Casimir inequalities for the spin-5/2 Heisenberg asymmetric sawtooth chain

Each cell n ∈ ℤ has spins aₙ and bₙ of length 5/2 (ħ = 1), and

H = Σₙ [2 aₙ·bₙ + bₙ·aₙ₊₁ + 4 aₙ·aₙ₊₁].

Bound the ground-state energy per cell, e, in exact rationals by adding angular momenta.

Bounds are rounded outwards (lower ones down, upper ones up), but a fraction's decimal after ≈ is rounded to the nearest. The gap and percentages come from the printed bounds, and the one after “at most” is rounded up.

Averaged over n, let x = ⟨aₙ·bₙ⟩, y = ⟨bₙ·aₙ₊₁⟩ and z = ⟨aₙ·aₙ₊₁⟩, so that e = 2x + y + 4z. A block here is two groups of spins, with one coupling inside each and one between them. The pairs in a group of total length A add up to [A(A + 1) − Σs(s + 1)]/2, and groups of lengths A ≥ B have a scalar product in [−B(A + 1), AB]. A block's lowest level is a linear inequality on the means, and a linear program combines these.

Single bonds give x ≥ −35/4, y ≥ −35/4 and z ≥ −35/4, so e ≥ −35/2 − 35/4 − 35 = −245/4 = −61.25.

Blocks of three spins:
- With b₁ + a₂ of length 0, 1, 2, 3, 4 or 5, 2 a₁·(b₁ + a₂) + b₁·a₂ is at least −35/4, −59/4, −79/4, −91/4, −95/4 or −95/4, so 2x + y + 2z ≥ −95/4 (the last optimum had −175/4).
- a₂·(a₁ + a₃) ≥ −5/2×(5 + 1), so z ≥ −15/2 (was −35/4).
Then e = (2x + y + 2z) + 2z ≥ −95/4 − 15 = −155/4 = −38.75. An optimal point is x = −5, y = 5/4, z = −15/2. Such blocks of four, five or six gain nothing in x, y and z alone.

Bring in the uncoupled p = ⟨aₙ·bₙ₊₁⟩ and q = ⟨aₙ·aₙ₊₂⟩, which must cancel in the end:
- With a₁ + b₂ + a₃ of length ½, 3/2, 5/2, 7/2, 9/2, 11/2, 13/2 or 15/2, 3 a₂·(a₁ + b₂ + a₃) + a₁·b₂ + a₁·a₃ + b₂·a₃ is at least −18, −27, −35, −39, −42, −44, −45 or −45, so 3x + y + 6z + p + q ≥ −45.
- With b₂ + a₃ of length 0, 1, 2, 3, 4 or 5, −2 a₁·(b₂ + a₃) + b₂·a₃ is at least −35/4, −51/4, −63/4, −71/4, −75/4 or −75/4, so y − 2p − 2q ≥ −75/4.
Then e = (2/3)(3x + y + 6z + p + q) + (1/3)(y − 2p − 2q) ≥ −30 − 25/4 = −145/4 = −36.25. An optimal point is x = −15/4, y = 5/4, z = −15/2, p = 15/4, q = 25/4.

All two-group blocks of up to six among seven consecutive spins (ordered a₁, b₁, a₂, …), with 12 unknowns, stay at −145/4. The uncoupled p and q were picked with hindsight, by trying subsets of the means in this program's certificate.

From above, take products of blocks in which two groups at full length are coupled to their least total spin. The projection theorem gives the moments, and a bond between blocks has their product. Periods of 1, 2, 3 and 4 cells were searched.
- Single spins, repeated every two cells: point a₁, b₂ up and b₁, a₂ down. Then x = −25/4, y = 25/4 and z = −25/4, so e ≤ −125/4 = −31.25.
- Pairs: nothing lower was found.
- Up to five spins, repeated every four cells: couple a₂ + b₃ + a₄ (spin 15/2) with a₃ to total spin 5, pointing down, so that, for example, ⟨a₂·a₃⟩ = −85/12, ⟨aᶻ₂⟩ = −85/36 and ⟨aᶻ₃⟩ = 25/12; point a₁, b₂, b₄ up and b₁ down. Then x = (−25/4 − 2×425/72 − 85/12)/4 = −905/144, y = (425/72 + 125/24 + 2×25/4)/4 = 425/72 and z = (−2×425/72 − 2×85/12)/4 = −935/144, so e ≤ −1175/36 ≈ −32.6389.

Numerically, weighted clusters of 5 spins certify e ≥ −36.25001 (0.3 s for the best cluster tried), and a matrix-product state of bond dimension 32 certifies e ≤ −35.378 (2 s). The gap between the rational bounds −145/4 and −1175/36 is 3.61, about 10% of |e| ≈ 35.378. By the numerical bounds, the rational lower bound's own error is at most 25% of that gap.

The matrix-product state has x = −6.8881, y = 5.8364, z = −6.8597, p = 5.9377 and q = 5.5137 (uncertified). Its excess over −145/4, which includes its own error, is the sum of each inequality's slack times its multiplier:

inequality | slack | multiplier | product
3x + y + 6z + p + q ≥ −45 | 0.4653 | 2/3 | 0.3102
y − 2p − 2q ≥ −75/4 | 1.6836 | 1/3 | 0.5612

These products, from the rounded means, add up to 0.8714.

With coupling J on the z bonds, e = 2x + y + Jz. Keep to coupled pairs. Other blocks then matter too:
- b₁·(a₁ + a₂) ≥ −5/2×(5 + 1), so x + y ≥ −15.
- With a₁ + a₂ of length 0, 1, 2, 3, 4 or 5, 2 b₁·(a₁ + a₂) + a₁·a₂ is at least −35/4, −59/4, −79/4, −91/4, −95/4 or −95/4, so 2x + 2y + z ≥ −95/4.
- With a₁ + b₁ of length 0, 1, 2, 3, 4 or 5, 2 a₂·(a₁ + b₁) + 7 a₁·b₁ is at least −245/4, −245/4, −217/4, −157/4, −65/4 or 55/4, so 7x + 2y + 2z ≥ −245/4.
- With a₁ + b₁ of length 0, 1, 2, 3, 4 or 5, 4 a₂·(a₁ + b₁) + 7 a₁·b₁ is at least −245/4, −273/4, −273/4, −237/4, −165/4 or −65/4, so 7x + 4y + 4z ≥ −273/4.

J | optimal x, y, z | e ≥
0 to 7/10 | −35/4, −25/4, 25/4 | −95/4 + (25/4)J
7/10 to 1 | −31/4, −19/4, 5/4 | −81/4 + (5/4)J
1 to 2 | −31/4, 5/4, −19/4 | −57/4 − (19/4)J
2 to 8 | −5, 5/4, −15/2 | −35/4 − (15/2)J